Raising a lower bound with T1 and T2 operators, a few at a time: 6 electrons in 6 orbitals of methyl isocyanate with its C3–O bond stretched to 2.40 Å

Methyl isocyanate (C₂H₃NO, SMILES CN=C=O, with its heavy atoms numbered from the left), with its C3–O bond stretched from 1.16 to 2.40 Å. Its heavy atoms lie in the xy plane. Bond lengths in Å: N–C3 1.19. We keep 6 electrons in 6 atom-centred combinations of RHF/6-31G orbitals, and freeze the other 24. They are 1 = p(N), 2 = p(C3), 3 = sp(C3), 4 = pz(N), 5 = pz(C3), 6 = p(O).

Let a_p and b_p remove an up and a down electron from orbital p, and E_pq = a_p†a_q + b_p†b_q. Then H = Σ h_pq E_pq + ½ Σ (pq|rs) (E_pq E_rs − δ_qr E_ps) is defined by these rounded integrals, with h_pq = h_qp and (pq|rs) = (qp|rs) = (rs|pq). Any others are set to zero. That can drop small repulsion integrals, apart from their mean field, which we add to h. With that and the rounding, this H is only a model of the active space. Energies are in millihartree.
h11 = −2716, h22 = −2493, h33 = −2586, h44 = −2693, h55 = −2494, h66 = −1145, h12 = −144, h13 = −17, h16 = 2, h23 = −13, h26 = −12, h36 = 76, h45 = −148
(11|11) = 758, (11|22) = 363, (11|33) = 297, (11|44) = 663, (11|55) = 350, (11|66) = 148, (22|22) = 621, (22|33) = 564, (22|44) = 364, (22|55) = 558, (22|66) = 222, (33|33) = 662, (33|44) = 303, (33|55) = 569, (33|66) = 274, (44|44) = 743, (44|55) = 366, (44|66) = 149, (55|55) = 626, (55|66) = 223, (66|66) = 811
(12|12) = 6, (13|13) = 2, (14|14) = 45, (15|15) = 2, (23|23) = 91, (24|24) = 3, (25|25) = 33, (34|34) = 2, (35|35) = 92, (36|36) = 3, (45|45) = 6
(11|12) = −15, (11|23) = −3, (11|45) = −15, (22|12) = −6, (22|13) = 3, (22|23) = 12, (22|26) = −2, (22|36) = 2, (22|45) = −7, (33|12) = −13, (33|13) = 4, (33|23) = −6, (33|45) = −14, (44|12) = −13, (44|13) = −4, (44|23) = 2, (44|45) = −15, (55|12) = −6, (55|13) = 4, (55|36) = 2, (55|45) = −6, (66|12) = −4, (66|23) = −10, (66|26) = −2, (66|36) = 23, (66|45) = −4
(12|23) = 5, (12|45) = 3, (13|23) = −8, (14|15) = −2, (14|24) = 2, (14|25) = 4, (14|34) = 2, (14|35) = −3, (15|35) = 6, (24|35) = −2, (25|35) = 5, (34|35) = −9

E₀ is the lowest energy of this finite-basis H for 6 electrons with total spin 0. ⟨H⟩ is linear in the moments γ_pq = ⟨E_pq⟩ and Γ(pq|rs) = ⟨E_pq E_rs⟩ − δ_qr γ_ps, the spin-free one- and two-electron reduced density matrices (RDMs). As H is real, we can take the state to be real, with γ_pq = γ_qp and Γ(pq|rs) = Γ(rs|pq) = Γ(qp|sr). Minimizing ⟨H⟩ over all values of the moments that meet a chosen set of necessary conditions is a semidefinite program, and gives a lower bound (the variational 2-RDM method, or bootstrap).

Our operators are the excitations E_pq, the triplet excitations M_pq = √6 b_p†a_q, the singlet pairs S_pq = b_q a_p + b_p a_q, the triplet pairs T_pq = √6 a_q a_p, the hole pairs S† and T†, and c_p = √2 a_p and c†. The square roots only clear fractions. Averaging a state over all directions of its spin leaves γ and Γ unchanged, so we always do so, for trial states too. Then γ and Γ determine the averages of our operators' products, through ⟨a_p†a_q⟩ = γ_pq/2, ⟨a_p†b_r†b_s a_q⟩ = [2Γ(pq|rs) + Γ(ps|rq)]/6 and ⟨a_p†a_r†a_s a_q⟩ = [Γ(pq|rs) − Γ(ps|rq)]/6, and the same with a and b exchanged.

The N-representability conditions that we impose are:
- Sum rules, two for the number of electrons and one for the total spin: Σ γ_pp = 6, Σ_r Γ(pq|rr) = 5γ_pq and Σ_r Γ(pr|rq) = −γ_pq.
- The square O†O has ⟨O†O⟩ ≥ 0 for every real combination O of the operators in a chosen basis, so that their moment matrix ⟨A†B⟩ is positive semidefinite. It has a block for each type of operator, and the constant 1 counts as type E. Complete blocks give the P (S, T), Q (S†, T†) and G (E, M) conditions.

For a cubic operator O, the three-body terms cancel in the anticommutator {O†, O} = O†O + OO†, which we take as its square. So ⟨{O†, O}⟩ ≥ 0 is one more condition on the same moments (Erdahl). Cubic operators in the basis get blocks of their own, with entries ⟨{A†, B}⟩. The blocks Ec and Ma hold the products E_pq c_r (spin 1/2) and M_pq a_r (spin 3/2), and if complete they give the T2 condition. Sc and Ta hold S_pq c_r (spin 1/2) and T_pq a_r (spin 3/2), and give T1. Not all are independent, as S_pq c_r + S_qr c_p + S_rp c_q = 0.

This H is small enough to diagonalize, so we do that first. To make a trial state, we take the main kets of the exact lowest state, and optimize and round their amplitudes. This trial state, which we don't normalize, gives an upper bound. In its kets, pq creates the singlet pair a_p†b_q† + a_q†b_p†, and pp creates a_p†b_p†.
ψ = 200|11 33 45⟩ + 181|11 33 44⟩ + 181|12 33 44⟩ + 131|12 33 45⟩ + 114|11 33 55⟩ + 92|22 33 44⟩ − 52|11 36 45⟩ − 47|12 36 44⟩ + 46|12 33 55⟩ + 41|22 33 45⟩ − 38|11 36 44⟩ − 35|12 36 45⟩ − 32|11 36 55⟩ − 26|22 36 44⟩ − 23|11 22 45⟩ − 21|12 44 55⟩ − 18|11 22 44⟩ − 18|11 44 55⟩ − 16|12 36 55⟩ − 14|11 22 55⟩ − 14|22 36 45⟩ + 11|14 25 33⟩ − 11|22 44 55⟩ + 10|22 33 55⟩ + 8|16 33 44⟩ − 8|33 44 55⟩ − 7|11 22 33⟩ − 6|11 35 46⟩ + 6|11 45 66⟩ + 6|16 33 45⟩ + 5|12 44 66⟩ + 5|12 45 66⟩ − 5|16 23 44⟩ + 4|11 44 66⟩ + 4|11 55 66⟩ − 4|13 24 56⟩ − 4|15 26 34⟩ − 4|22 36 55⟩ + 4|26 33 44⟩ + 3|13 22 44⟩ + 3|13 44 55⟩ + 3|22 44 66⟩ + 3|36 44 55⟩ + 2|11 22 36⟩ − 2|11 23 44⟩ + 2|11 23 55⟩ + 2|12 55 66⟩ − 2|16 23 55⟩ + 2|16 33 55⟩ − 2|22 35 46⟩ + 2|22 45 66⟩ + 2|23 44 55⟩ + 2|26 33 45⟩
Its energy is U ≈ −9781.727, and its correlation energy, counted from the determinant of its most occupied natural orbitals, is 78. The orbitals hold 1.41, 0.60, 1.86, 1.32, 0.69 and 0.12 electrons. By the gap we mean U minus the lower bound, and by a gain or loss a rise or fall of the lower bound. We also use E₀ to judge our progress and decide when to stop.

We start with every linear and quadratic operator in the basis. The bound is then −9790.90.

At each step we look for single operators or small groups that would rule out the current minimizer, and shortlist them, mainly by cheap estimates that use ψ. We try each candidate by solving again, and keep the one that raises the bound most per operator. Those that we show or work through are picked afterwards: the winner, and a sample that favours large gains and violations. Choices are made before rounding, and ties or very near ties are broken arbitrarily. Gains, losses and computed bounds follow from the rounded gaps, so a very small gain or loss shows as zero. Moments, matrix entries, weights and other diagnostics are each rounded from unrounded values, so they can disagree in the last digits, or show as zero when small. Numbers are computed in floating point unless they are called proved. Proved bounds are rounded outwards, and the windows between them come from the printed numbers, as do percentages. By the minimizer we mean the optimal moments, taken near their analytic centre if they aren't unique.

The dual solution is a certificate: it writes ⟨H⟩ as the bound plus nonnegative terms, such as weighted squares. A term's slack is its value in ψ, so the slacks add up to the gap and show where the bound, or ψ, falls short. In a tight certificate, an operator's square can therefore have a large weight only if the operator nearly annihilates ψ. A certificate's split into squares isn't unique, so squares that we quote in different places can come from different splits.

Step 1. The gap is 9.17. We try 15 candidates, and show 4.
Terms with most slack, taking at most one from each block: the square of E44 + 0.99 E11 − 0.44 E45 − 1.57 + … with weight 181 has 2.4; the square of M22 + 0.97 M55 + 0.79 M66 + 0.79 M44 + … with weight 59 has 0.9.
The off-diagonal moments that lower the minimizer's energy most, relative to ψ, are Γ(23|23) = −0.13 (−0.09 in ψ; coefficient 91 in ⟨H⟩, counting every term with this moment), Γ(35|35) = −0.110 (−0.076 in ψ; coefficient 92 in ⟨H⟩), Γ(35|53) = −0.649 (−0.639 in ψ; coefficient 92 in ⟨H⟩) and Γ(25|52) = −0.210 (−0.190 in ψ; coefficient 33 in ⟨H⟩).
Gains from some candidates: S11c2, S33c1 and S33c2 → 0.61; S22c6, S33c6 and S55c6 → 1.22; S66c3 → 0.07; T12a3 → 0.00.
A larger group can help where its members can't. So when progress is slow, we may also add many of a block's operators at once, and repeatedly drop those that the certificate needs least. Of the groups along the way that are small enough for one step (never over 14) and keep over 15% of the gain that the pruning starts with, we take the one that gains most per operator. Blocks that are hardly violated or lack fewer than four operators are left out. A dash means that the operators added gain too little to be worth pruning, or that pruning left no such group. In blocks Ec, Ma and Sc the pruning starts from only 64 of the missing operators.
block | lowest eigenvalue if complete | missing operators | gain from all | group left by pruning | its gain | per operator
Ec | −0.11 | 216 | 8.44 | E11c3, E12c3, E12c6, E21c3, E44c3, E45c3, E45c6, E54c3 | 0.43 | 0.054
Ma | −0.10 | 90 | 6.36 | M13a4, M13a5, M15a6, M23a4, M31a4, M31a5, M32a4, M41a3, M42a3, M42a6, M51a6, M52a6, M61a4 | 2.94 | 0.23
Sc | −0.11 | 90 | 6.30 | S11c5, S14c2, S33c4, S33c5, S44c5 | 1.82 | 0.36
Ta | −0.037 | 20 | 0.79 | – | – | –
We keep S22c6, S33c6 and S55c6.

Step 2. The gap is 7.95. We try 34 candidates, and show 4.
Gains from some candidates: M33a6 → 0.01; S33c2 → 0.21; S66c3 → 0.24; T12a6 → 0.01.
We again add many operators at once and prune them. In blocks Ec, Ma and Sc the pruning starts from only 64 of the missing operators.
block | lowest eigenvalue if complete | missing operators | gain from all | group left by pruning | its gain | per operator
Ec | −0.084 | 216 | 7.22 | E11c3, E12c3, E12c6, E21c3, E22c3, E44c3, E45c3, E45c6, E54c3, E55c3 | 0.50 | 0.050
Ma | −0.086 | 90 | 5.14 | M13a4, M13a5, M15a6, M23a4, M31a4, M32a5, M41a3, M42a3, M42a6, M51a3, M61a4 | 2.46 | 0.22
Sc | −0.10 | 87 | 5.08 | S11c5, S14c2, S33c4, S33c5, S44c5 | 1.04 | 0.21
Ta | −0.025 | 20 | 0.56 | – | – | –
We keep S66c3, which takes three electrons from sp(C3) and p(O).

Step 3. The gap is 7.71. We try 51 candidates, and show 8.
(a) The minimizer has Γ(33|33) = 1.716 (1.742 in ψ) and γ66 = 0.145 (0.121 in ψ). For A = S33c6, B = S55c6, C = S22c6 and D = S33c1,
⟨{A†, A}⟩ = 8 − 8γ33 − 4γ66 + 4Γ(33|33) + 4Γ(33|66) = 0.1197
⟨{A†, B}⟩ = 4Γ(35|35) = −0.396, ⟨{B†, B}⟩ = 8 − 8γ55 − 4γ66 + 4Γ(55|55) + 4Γ(55|66) = 2.92
⟨{A†, C}⟩ = 4Γ(23|23) = −0.458, ⟨{B†, C}⟩ = 4Γ(25|25) = 0.000, ⟨{C†, C}⟩ = 8 − 8γ22 − 4γ66 + 4Γ(22|22) + 4Γ(22|66) = 3.43
⟨{A†, D}⟩ = −4γ16 + 4Γ(16|33) = 0.213, ⟨{B†, D}⟩ = 0, ⟨{C†, D}⟩ = 0, ⟨{D†, D}⟩ = 8 − 4γ11 − 8γ33 + 4Γ(11|33) + 4Γ(33|33) = 4.93
So O = A + 0.14B + 0.13C − 0.04D has ⟨{O†, O}⟩ = −0.0042, against 0.013 in ψ.
Adding S33c1 gains 0.21.
(b) The minimizer has γ33 = 1.842 (1.861 in ψ) and Γ(33|66) = 0.144 (0.121 in ψ). For A = M33a6 and B = M34a5,
⟨{A†, A}⟩ = 3γ33 − 3Γ(33|33) − Γ(33|66) − 2Γ(36|63) = −0.0002
⟨{A†, B}⟩ = Γ(34|65) − Γ(35|64) = −0.0104, ⟨{B†, B}⟩ = 3γ33 − 2Γ(33|44) − 2Γ(33|55) − Γ(34|43) − Γ(35|53) + Γ(44|55) − Γ(45|54) = 0.033
So O = A + 0.3B has ⟨{O†, O}⟩ = −0.0035, against 0.0050 in ψ.
Adding M33a6 and M34a5 gains 0.01.
Gains from other candidates: M33a6, M45a6 and M55a6 → 0.19; S11c2 and S33c1 → 0.23; S11c2, S33c1 and S33c2 → 0.50; S33c4, S33c5 and S44c5 → 0.28; T12a6 → 0.01; T34a5 → 0.01.
We keep S33c1, which takes three electrons from p(N) and sp(C3).

In tables, O combines the new operators, and perhaps some already in the basis, so that its square has a negative average at the minimizer.

Step 4. The gap is 7.50. We try 34 candidates, and show 8.
The minimizer has Γ(11|11) = 0.899 (0.915 in ψ) and Γ(44|44) = 0.761 (0.777 in ψ). For A = S11c2, B = S44c2, C = S45c1 and D = S33c2,
⟨{A†, A}⟩ = 8 − 8γ11 − 4γ22 + 4Γ(11|11) + 4Γ(11|22) = 0.0147
⟨{A†, B}⟩ = 4Γ(14|14) = −0.0249, ⟨{B†, B}⟩ = 8 − 4γ22 − 8γ44 + 4Γ(22|44) + 4Γ(44|44) = 1.667
⟨{A†, C}⟩ = −2Γ(14|25) − 2Γ(15|24) = −0.0164, ⟨{B†, C}⟩ = 2Γ(12|54) = 1.9041, ⟨{C†, C}⟩ = 4 − 2γ11 − 2γ44 − 2γ55 + Γ(11|44) + Γ(11|55) + 2Γ(44|55) + 2Γ(45|54) = 2.204
⟨{A†, D}⟩ = 4Γ(13|13) = −0.110, ⟨{B†, D}⟩ = 4Γ(34|34) = −0.135, ⟨{C†, D}⟩ = 0, ⟨{D†, D}⟩ = 8 − 4γ22 − 8γ33 + 4Γ(22|33) + 4Γ(33|33) = 1.99
So O = A + 0.8B − 0.7C + 0.1D has ⟨{O†, O}⟩ = −0.012, against 0.10 in ψ.
Adding S11c2, S33c2, S44c2 and S45c1 gains 0.82.
Other candidates:
add | O | ⟨{O†, O}⟩ | in ψ | gain
M12a6, M22a6, M33a6, M45a6, M55a6 | M33a6 − 0.2 M22a6 + 0.2 M45a6 − 0.2 M55a6 + 0.14 M12a6 | −0.021 | 0.017 | 0.76
S11c2 | S11c2 + 0.06 S33c1 | −0.0059 | 0.033 | 0.02
S11c2, S33c2 | S11c2 − 0.4 S33c2 + 0.3 S33c1 | −0.047 | 0.031 | 0.29
S11c2, S33c2, S44c2, S45c1, S55c2 | S11c2 − 0.6 S33c2 + 0.5 S33c1 + 0.5 S44c2 − 0.4 S45c1 − 0.2 S55c2 | −0.12 | 0.086 | 1.22
S11c2, S33c2, S55c2 | S11c2 − 0.5 S33c2 + 0.4 S33c1 − 0.1 S55c2 | −0.064 | 0.055 | 0.46
T12a3 | T12a3 | −0.0056 | 0.0041 | 0.01
T13a4, T14a6, T24a6, T25a6 | T24a6 + 0.9 T14a6 − 0.4 T13a4 + 0.4 T25a6 | −0.030 | 0.022 | 0.14
We keep S11c2, S33c2, S44c2, S45c1 and S55c2. To see why S44c2 and S45c1 go together, note that S44c2|12 33 44⟩ = S45c1|11 33 45⟩. These kets have amplitudes 181 and 200 in ψ, so they cancel in S44c2 − 0.91 S45c1. Its square averages to 0.065 in ψ, against 1.7 for S44c2 alone. The new certificate has S45c1 in the square of S11c2 + 0.63 S44c2 − 0.51 S45c1 − 0.11 S55c2 + …, with weight 18, and its cross terms with S45c1 supply 4.0 of the coefficient 6 of Γ(12|45) in ⟨H⟩.

Step 5. The gap is 6.28. We try 47 candidates, and show 4.
Slack in each block or other part of the certificate, leaving out any that rounds to zero: E 3.3, M 1.1, S 0.2, S† 0.6, T 0.1, T† 0.2, Sc 0.8.
Off the diagonal, the energy is lowered most by γ36 = −0.474 (−0.463 in ψ; coefficient 152 in ⟨H⟩), Γ(23|23) = −0.105 (−0.090 in ψ; coefficient 91 in ⟨H⟩), Γ(35|35) = −0.089 (−0.076 in ψ; coefficient 92 in ⟨H⟩) and Γ(35|53) = −0.650 (−0.639 in ψ; coefficient 92 in ⟨H⟩).
Gains from some candidates: S13c4, S16c5, S23c4 and S23c5 → 0.41; S22c5, S33c4, S33c5 and S44c5 → 0.09; T12a3 and T34a5 → 0.17; T13a4, T14a6, T24a6 and T25a6 → 0.22.
We again add many operators at once and prune them. In blocks Ec, Ma and Sc the pruning starts from only 64 of the missing operators.
block | lowest eigenvalue if complete | missing operators | gain from all | group left by pruning | its gain | per operator
Ec | −0.059 | 216 | 5.55 | – | – | –
Ma | −0.051 | 90 | 3.49 | M13a4, M13a5, M15a6, M23a4, M31a4, M32a5, M41a3, M42a3, M42a6, M51a3 | 0.80 | 0.080
Sc | −0.059 | 80 | 3.41 | S11c5, S14c2, S22c5, S23c6, S33c4, S33c5, S34c1, S35c1, S35c2, S44c5, S45c2, S46c2, S55c1, S66c2 | 1.23 | 0.088
Ta | −0.027 | 20 | 0.52 | T12a6, T13a4, T13a5, T23a5, T25a6 | 0.28 | 0.056
We keep S13c4, S16c5, S23c4 and S23c5.

Step 6. The gap is 5.87. We try 48 candidates, and show 11.
Terms with most slack: the square of E44 + 0.92 E11 − 0.52 E45 − 0.99 + … with weight 141 has 1.8; the square of S11c2 + 0.61 S44c2 − 0.5 S45c1 − 0.39 S33c2 + … with weight 18 has 0.6; the square of M55 + 0.91 M22 + 0.84 M66 + 0.83 M44 + … with weight 54 has 0.6.
(a) The minimizer has γ66 = 0.139 (0.121 in ψ). For A = T12a6 and B = T45a6,
⟨{A†, A}⟩ = 6 − 3γ11 − 3γ22 − 3γ66 + Γ(11|22) + Γ(11|66) − Γ(12|21) − Γ(16|61) + Γ(22|66) − Γ(26|62) = −0.004
⟨{A†, B}⟩ = Γ(14|25) − Γ(15|24) = −0.006, ⟨{B†, B}⟩ = 6 − 3γ44 − 3γ55 − 3γ66 + Γ(44|55) + Γ(44|66) − Γ(45|54) − Γ(46|64) + Γ(55|66) − Γ(56|65) = 0.007
So O = A + 0.5B has ⟨{O†, O}⟩ = −0.0083, against 0.0018 in ψ.
Adding T12a6 and T45a6 gains 0.13, and separately they gain 0.00 and 0.00.
(b) The minimizer has Γ(22|33) = 1.075 (1.087 in ψ) and γ45 = 0.878 (0.884 in ψ; coefficient −296 in ⟨H⟩). For A = S23c4, B = S23c5, C = S26c5 and D = S13c4,
⟨{A†, A}⟩ = 4 − 2γ22 − 2γ33 − 2γ44 + 2Γ(22|33) + Γ(22|44) + 2Γ(23|32) + Γ(33|44) = 0.8442
⟨{A†, B}⟩ = −2γ45 + Γ(22|45) + Γ(33|45) = 0.3780, ⟨{B†, B}⟩ = 4 − 2γ22 − 2γ33 − 2γ55 + 2Γ(22|33) + Γ(22|55) + 2Γ(23|32) + Γ(33|55) = 0.3292
⟨{A†, C}⟩ = Γ(36|45) = −0.4616, ⟨{B†, C}⟩ = −2γ36 + 2Γ(22|36) + 2Γ(23|62) + Γ(36|55) = 0.2533, ⟨{C†, C}⟩ = 4 − 2γ22 − 2γ55 − 2γ66 + Γ(22|55) + 2Γ(22|66) + 2Γ(26|62) + Γ(55|66) = 1.708
⟨{A†, D}⟩ = −2γ12 + 2Γ(12|33) + Γ(12|44) + 2Γ(13|32) = 1.0288, ⟨{B†, D}⟩ = Γ(12|45) = 0.5745, ⟨{C†, D}⟩ = 0, ⟨{D†, D}⟩ = 4 − 2γ11 − 2γ33 − 2γ44 + 2Γ(11|33) + Γ(11|44) + 2Γ(13|31) + Γ(33|44) = 1.707
So O = A − B + 0.42C − 0.26D has ⟨{O†, O}⟩ = −0.0027, against 0.025 in ψ.
Adding S26c5 gains 0.15.
(c) The minimizer has Γ(34|43) = −1.192 (−1.220 in ψ; coefficient 2 in ⟨H⟩) and Γ(33|44) = 2.445 (2.466 in ψ). For A = T34a5,
⟨{A†, A}⟩ = 6 − 3γ33 − 3γ44 − 3γ55 + Γ(33|44) + Γ(33|55) − Γ(34|43) − Γ(35|53) + Γ(44|55) − Γ(45|54) = −0.0036
So O = A has ⟨{O†, O}⟩ = −0.0036, against 0.0047 in ψ.
Adding T34a5 gains 0.00.
Gains from other candidates: S14c5 → 0.06; S16c3 → 0.07; S22c1 → 0.05; S26c3 → 0.03; S34c2, S35c2 and S46c2 → 0.25; S44c1 → 0.02; S56c3 → 0.02; S66c2 → 0.03.
We keep S26c5, which takes three electrons from p(C3), pz(C3) and p(O).

Step 7. The gap is 5.72. We try 53 candidates, and show 10.
The minimizer has γ66 = 0.137 (0.121 in ψ). For A = T12a6,
⟨{A†, A}⟩ = 6 − 3γ11 − 3γ22 − 3γ66 + Γ(11|22) + Γ(11|66) − Γ(12|21) − Γ(16|61) + Γ(22|66) − Γ(26|62) = −0.0053
So O = A has ⟨{O†, O}⟩ = −0.0053, against 0.0047 in ψ.
Adding T12a6 gains 0.02.
Other candidates:
add | O | ⟨{O†, O}⟩ | in ψ | gain
M24a5, M42a5, M51a5, M52a5 | M24a5 + 0.3 M42a5 + 0.2 M51a5 − 0.2 M52a5 | −0.013 | 0.018 | 0.03
S22c1 | S22c1 + 0.8 S11c2 + 0.13 S33c1 + 0.05 S22c6 | −0.018 | 0.012 | 0.09
S24c6, S34c1, S35c1, S35c2 | S35c2 − 0.8 S35c1 − 0.6 S16c5 − 0.5 S24c6 + 0.36 S34c1 | −0.019 | 0.027 | 0.45
S24c6, S35c1, S35c2 | S35c2 − 0.5 S16c5 + 0.4 S23c4 − 0.4 S35c1 − 0.34 S24c6 − 0.25 S13c4 | −0.0059 | 0.033 | 0.33
S33c4, S33c5, S44c5 | S44c5 + 0.2 S33c4 − 0.2 S33c5 | −0.019 | 0.017 | 0.06
S33c5 | S23c5 − 0.9 S23c4 + 0.35 S16c5 + 0.3 S13c4 − 0.18 S26c5 − 0.03 S33c5 | −0.0013 | 0.015 | 0.02
S34c2 | S23c5 − 0.88 S23c4 + 0.33 S16c5 + 0.3 S13c4 − 0.2 S26c5 + 0.05 S34c2 | −0.0016 | 0.013 | 0.03
S35c4, S44c3, S55c3 | S35c4 + 0.4 S55c3 + 0.24 S44c3 − 0.2 S55c6 | −0.020 | 0.021 | 0.30
T14a5, T34a5, T45a6 | T34a5 − 0.4 T45a6 + 0.2 T14a5 | −0.010 | 0.0052 | 0.03
We keep S24c6, S34c1, S35c1 and S35c2. The new certificate has S34c1 in the square of S23c5 − 0.98 S23c4 − 0.88 S35c2 + 0.74 S35c1 − 0.3 S34c1 + …, with weight 12, and its cross terms with S34c1 supply −11 of the coefficient −28 of Γ(33|45) in ⟨H⟩.

Step 8. The gap is 5.27. We try 31 candidates, and show 8.
The minimizer has γ12 = 0.844 (0.851 in ψ; coefficient −288 in ⟨H⟩) and γ22 = 0.6000 (0.5972 in ψ). For A = S22c1, B = S11c2, C = S33c1 and D = S22c6,
⟨{A†, A}⟩ = 8 − 4γ11 − 8γ22 + 4Γ(11|22) + 4Γ(22|22) = 0.0455
⟨{A†, B}⟩ = 4γ12 − 4Γ(11|12) − 4Γ(12|22) = 0.0026, ⟨{B†, B}⟩ = 8 − 8γ11 − 4γ22 + 4Γ(11|11) + 4Γ(11|22) = 0.040
⟨{A†, C}⟩ = 4Γ(23|23) = −0.403, ⟨{B†, C}⟩ = −4Γ(13|23) = −0.273, ⟨{C†, C}⟩ = 8 − 4γ11 − 8γ33 + 4Γ(11|33) + 4Γ(33|33) = 4.95
⟨{A†, D}⟩ = −4γ16 + 4Γ(16|22) = −0.131, ⟨{B†, D}⟩ = −4Γ(12|16) = −0.049, ⟨{C†, D}⟩ = 0, ⟨{D†, D}⟩ = 8 − 8γ22 − 4γ66 + 4Γ(22|22) + 4Γ(22|66) = 3.41
So O = A + 0.7B + 0.1C + 0.05D has ⟨{O†, O}⟩ = −0.0086, against 0.010 in ψ.
Adding S22c1 gains 0.06.
Other candidates:
add | O | ⟨{O†, O}⟩ | in ψ | gain
S22c1, S44c1, S55c1 | S22c1 − 0.3 S44c1 + 0.2 S45c1 + 0.2 S55c1 + 0.14 S33c2 | −0.012 | 0.024 | 0.36
S23c6 | S33c6 + 0.3 S66c3 − 0.2 S23c6 + 0.13 S55c6 + 0.12 S22c6 − 0.03 S33c2 | −0.0023 | 0.0069 | 0.08
S25c6 | S35c2 − 0.9 S35c1 + 0.4 S25c6 + 0.3 S34c1 + 0.23 S26c5 − 0.2 S16c5 | −0.0064 | 0.016 | 0.23
S35c4, S45c3 | S35c4 + 0.5 S45c3 | −0.0046 | 0.0044 | 0.16
S56c2 | S35c2 − 0.9 S35c1 − 0.4 S56c2 + 0.3 S34c1 − 0.2 S16c5 − 0.16 S26c5 | −0.0070 | 0.015 | 0.23
S56c4 | S33c6 + 0.3 S66c3 + 0.13 S22c6 + 0.1 S56c4 + 0.09 S55c6 − 0.05 S33c2 | −0.0011 | 0.0049 | 0.05
T12a6 | T12a6 | −0.0065 | 0.0047 | 0.03
We keep S25c6, which takes three electrons from p(C3), pz(C3) and p(O). The new certificate has S25c6 in the square of S35c2 − 0.92 S35c1 + 0.69 S23c5 + 0.39 S25c6 + …, with weight 19, and its cross terms with S25c6 supply 25 of the coefficient 152 of γ36 in ⟨H⟩.

Step 9. The gap is 5.04. We try 30 candidates, and show 8.
(a) The minimizer has Γ(22|55) = 0.329 (0.317 in ψ) and Γ(45|54) = 0.547 (0.532 in ψ; coefficient 6 in ⟨H⟩). For A = M24a5,
⟨{A†, A}⟩ = 3γ22 − 2Γ(22|44) − 2Γ(22|55) − Γ(24|42) − Γ(25|52) + Γ(44|55) − Γ(45|54) = −0.0030
So O = A has ⟨{O†, O}⟩ = −0.0030, against 0.019 in ψ.
Adding M24a5 gains 0.01.
(b) The minimizer has Γ(44|44) = 0.756 (0.777 in ψ). For A = S44c5, B = S33c4 and C = S33c5,
⟨{A†, A}⟩ = 8 − 8γ44 − 4γ55 + 4Γ(44|44) + 4Γ(44|55) = 0.011
⟨{A†, B}⟩ = −4Γ(34|35) = −0.285, ⟨{B†, B}⟩ = 8 − 8γ33 − 4γ44 + 4Γ(33|33) + 4Γ(33|44) = 4.61
⟨{A†, C}⟩ = 4Γ(34|34) = −0.125, ⟨{B†, C}⟩ = −4γ45 + 4Γ(33|45) = 3.05, ⟨{C†, C}⟩ = 8 − 8γ33 − 4γ55 + 4Γ(33|33) + 4Γ(33|55) = 2.33
So O = A + 0.2B − 0.2C has ⟨{O†, O}⟩ = −0.019, against 0.017 in ψ.
Adding S33c4, S33c5 and S44c5 gains 0.11, and separately they gain 0.02, 0.05 and 0.02.
(c) The minimizer has Γ(33|44) = 2.443 (2.466 in ψ) and Γ(34|43) = −1.200 (−1.220 in ψ; coefficient 2 in ⟨H⟩). For A = T34a5,
⟨{A†, A}⟩ = 6 − 3γ33 − 3γ44 − 3γ55 + Γ(33|44) + Γ(33|55) − Γ(34|43) − Γ(35|53) + Γ(44|55) − Γ(45|54) = −0.0065
So O = A has ⟨{O†, O}⟩ = −0.0065, against 0.0047 in ψ.
Adding T34a5 gains 0.05.
Gains from other candidates: S16c3 → 0.09; S22c1 → 0.17; S23c6 → 0.06; S24c5 → 0.05; S25c4 → 0.03.
We keep S22c1, which takes three electrons from p(N) and p(C3).

Step 10. The gap is 4.87. We try 31 candidates, and show 5.
add | O | ⟨{O†, O}⟩ | in ψ | gain
S14c5 | S14c5 + 0.9 S11c2 + 0.6 S44c2 − 0.4 S33c2 + 0.3 S33c1 − 0.1 S55c2 | −0.0091 | 0.024 | 0.07
S23c6, S44c1, S55c1 | S22c1 + S45c1 − 0.84 S44c2 − 0.4 S44c1 + 0.27 S55c1 + 0.2 S23c6 | −0.0065 | 0.070 | 0.38
S24c5, S44c1 | S22c1 + 0.6 S45c1 − 0.5 S44c2 − 0.23 S24c5 − 0.23 S44c1 + 0.1 S33c2 | −0.0060 | 0.026 | 0.26
S44c1, S55c1 | S22c1 + 0.6 S45c1 − 0.46 S44c2 − 0.3 S44c1 + 0.2 S55c1 + 0.1 S33c2 | −0.012 | 0.028 | 0.31
T12a6, T45a6 | T12a6 + 0.4 T45a6 | −0.0059 | 0.0022 | 0.09
We keep S44c1 and S55c1.

Step 11. The gap is 4.56. We try 48 candidates, and show 7.
Slack by part: E 2.25, M 0.47, S 0.26, S† 0.19, T† 0.14, Sc 1.25.
Off the diagonal, the energy is lowered most by γ36 = −0.475 (−0.463 in ψ; coefficient 152 in ⟨H⟩), Γ(23|23) = −0.099 (−0.090 in ψ; coefficient 91 in ⟨H⟩) and Γ(35|35) = −0.084 (−0.076 in ψ; coefficient 92 in ⟨H⟩).
Gains from some candidates: S16c3 → 0.07; S24c5, S34c5 and S35c4 → 0.14; S33c5 → 0.07; S35c4 and S55c3 → 0.05; S36c1 → 0.05; T12a3 and T34a5 → 0.06; T12a3, T34a5 and T45a6 → 0.07.
We again add many operators at once and prune them. In blocks Ec, Ma and Sc the pruning starts from only 64 of the missing operators.
block | lowest eigenvalue if complete | missing operators | gain from all | group left by pruning | its gain | per operator
Ec | −0.020 | 216 | 3.83 | – | – | –
Ma | −0.020 | 90 | 1.77 | – | – | –
Sc | −0.024 | 67 | 1.69 | S13c2, S23c1, S34c5, S35c4, S46c1, S56c1 | 0.41 | 0.068
Ta | −0.0057 | 20 | 0.08 | – | – | –
We keep S16c3, which takes three electrons from p(N), sp(C3) and p(O).

With 24 operators added, the bound is −9786.22 and the gap is 4.49. We stop here to keep the program small.

Gains from completing one block: Ec → 3.76; Ma → 1.70; Sc → 1.62; Ta → 0.06.
Completing every cubic block would leave a gap of 0.726.

To see which of the first 10 choices still matter, we take each out of the final basis in turn:
operators | gain when added | loss if removed now
S22c6, S33c6, S55c6 | 1.22 | 0.64
S66c3 | 0.24 | 0.22
S33c1 | 0.21 | 0.63
S11c2, S33c2, S44c2, S45c1, S55c2 | 1.22 | 1.34
S13c4, S16c5, S23c4, S23c5 | 0.41 | 0.97
S26c5 | 0.15 | 0.35
S24c6, S34c1, S35c1, S35c2 | 0.45 | 0.84
S25c6 | 0.23 | 0.31
S22c1 | 0.17 | 0.28
S44c1, S55c1 | 0.31 | 0.32

A cheaper search takes the candidate with the highest score per operator at each step, without trying the others. Let −v be the lowest eigenvalue that the candidate's block would have at the minimizer, and s the average in ψ of that eigenvector's square. To offset the factors √6, we divide the violations in blocks Ma and Ta by 1.5 before comparing them. From the same start, each score picks up to 14 operators, and stops sooner if it finds no candidate that fits. These are its picks, and the gap after each:
By the violation v: S22c6, S33c6 and S55c6 → 7.95; S22c5, S33c4, S33c5 and S44c5 → 7.52; S11c5 and S12c4 → 6.94; S12c5 → 6.53; S66c3 → 6.30; S55c4 → 6.26; S11c4 → 6.17; S22c4 → 6.05.
By the relative violation v/(v + s): T12a3 → 9.17; M34a5 and M53a4 → 8.90; M64a5 → 8.78; M33a6 → 8.59; T34a5 → 8.58; M21a3 → 8.40; M31a2 → 7.33; M31a6 → 7.09; M61a2 → 6.90; M21a2 → 6.88; M23a6 → 6.83; M63a6 → 6.74; M43a4 → 6.65.
By their product v²/(v + s): S22c6, S33c6 and S55c6 → 7.95; S33c4, S33c5 and S44c5 → 7.68; S11c5 and S12c4 → 7.02; S66c3 → 6.75; S14c2 → 6.59; S11c2, S33c1 and S33c2 → 6.14; S55c2 → 6.08.
The search above, which also tried larger groups, left 5.87 after 14 operators.

The sum-of-squares certificate for the conditions that we chose, rounded to rational numbers and verified in exact arithmetic, proves E₀ ≥ −9786.22. These are some of its main squares:
weight | operator | slack
141 | E44 + 0.99 E11 − 0.55 E12 − 1.31 + … | 1.58
37 | S33c6 + 0.29 S22c1 + 0.27 S66c3 + 0.14 S22c6 + … | 0.14
29 | S35c2 − 0.91 S35c1 + 0.35 S34c1 + 0.29 S25c6 + … | 0.32
26 | S23c4 − 0.94 S23c5 − 0.36 S16c5 − 0.34 S13c4 + … | 0.29
16 | S11c2 + 0.6 S44c2 − 0.53 S45c1 − 0.38 S33c2 + … | 0.31
10 | S22c1 + 0.55 S45c1 − 0.5 S44c2 + 0.29 S33c2 + … | 0.16
The operator E11 − 1.6 E12 takes an electron from the antibonding combination of p(N) and p(C3), φ1 − 1.6φ2 (where φ_p is orbital p), which holds only 0.06 electrons. So its square averages to only 0.30 in ψ, against 2.3 for E11 alone.
Note that (S33c6)†|11 22 45⟩ = (S22c6)†|11 33 45⟩. These kets have amplitudes −23 and 200 in ψ, so they cancel in the adjoint of S33c6 + 0.12 S22c6. Its square averages to 0.043 in ψ, against 0.079 for S33c6 alone.

With the trial state, we have proved −9786.22 ≤ E₀ ≤ −9781.72, a window of 4.50, or 5.8% of ψ's correlation energy. Our earlier diagonalization gave E₀ ≈ −9781.96, so the lower bound is off by 4.26 and the upper by 0.24.